Saturation field of competing exchange on the square-hexagon-dodecagon lattice with the diameters of its hexagons, J = (0.4, 0.6, 0.8, −1)

Spins 1/2 sit on the infinite square-hexagon-dodecagon lattice with the diameters of its hexagons. Its 2D cell has twelve sites (A1 to A12), and A8(0,1) is A8 shifted by (0,1) cells. Each cell's 24 bonds form four symmetry classes:
class 1, J₁ = 0.4: A1–A12, A2–A7, A3–A11, A4–A5, A6–A10, A8–A9 (making dimers)
class 2, J₂ = 0.6: A1–A8(0,1), A2–A4, A3–A6(1,0), A5–A7, A9–A12(0,−1), A10–A11(−1,0) (making dimers)
class 3, J₃ = 0.8: A1–A2, A3–A7, A4–A10, A5–A9, A6–A8, A11–A12 (making dimers)
class 4, J₄ = −1: A1–A3, A2–A11, A4–A8, A5–A6, A7–A12, A9–A10 (diameters, making dimers)
H = Σ J Sᵢ·Sⱼ − h Σ Sᶻᵢ counts each bond once, with ħ = 1. Bound h*, the least h at which the fully polarized state is a ground state.

Bounds are rounded outwards (lower ones down, upper ones up). Gaps come from the printed bounds.

Let p₁, p₂, p₃, p₄ average the singlet projector Π = 1/4 − S·S by class, and n average ν = 1/2 − Sᶻ. A cell's energy exceeds the polarized state's by −2.4 p₁ − 3.6 p₂ − 4.8 p₃ + 6p₄ + 12hn. Since 0 ≤ Πᵢⱼ ≤ νᵢ + νⱼ, and the antiferromagnetic couplings sum to 1.8 at A1, h* ≤ 1.8.

Give a magnon, or one flipped spin, the amplitudes u = −5, 7, −4, −4, 7, 7, −4, −5, −5, −4, 7, −5 on A1, A2, A3, A4, A5, A6, A7, A8, A9, A10, A11, A12, changing sign with each step along the second axis. A bond's Π is then (Δu)²/2, and by class Σ(Δu)² is 4 × 11² = 484, 2 × 10² + 4 × 11² = 684, 4 × 12² = 576 and 4 × 1² = 4. So h* ≥ (0.4 × 484 + 0.6 × 684 + 0.8 × 576 − 4)/(2 × 360) = 221/150 > 1.473.

This optimized state lies below the polarized one for h under its entry, by interval arithmetic.
state | h* ≥
one magnon, with Bloch phases (120°, −120°) per cell | 1.518
A search for compact bound states of two, three or four magnons found none that beats one magnon.

Spread the coefficients of −2.4 p₁ − 3.6 p₂ − 4.8 p₃ + 6p₄ + 12hn over a cluster to make an operator W, perhaps with added terms whose weights cancel over equivalent places. If W ≥ 0, then summing its symmetry copies shows that no state lies below the polarized one, so h* ≤ h. Here is one of 12 clusters tried with tuned weights, the best trade-off of bound and simplicity in its size range:
I, A1 with its four neighbours and two further sites: A1, A12, A2, A8(0,1), A3, A11, A7
The table has the best h at which a search by Newton's method certified each, to 0.001, with the number of free weights in brackets.
cluster | sites | equal weights | tuned weights | added pair terms | added three-site terms | gap relative to 1.518 | seconds
I | 7 | 2.326 | 1.519 (12) | 1.519 (34) | 1.519 (100) | 0.066% | 0.5

The best upper bound is the table's entry for I with tuned weights, whose certificate isn't printed. So 1.518 ≤ h* ≤ 1.519. The two sides are only 0.001 apart.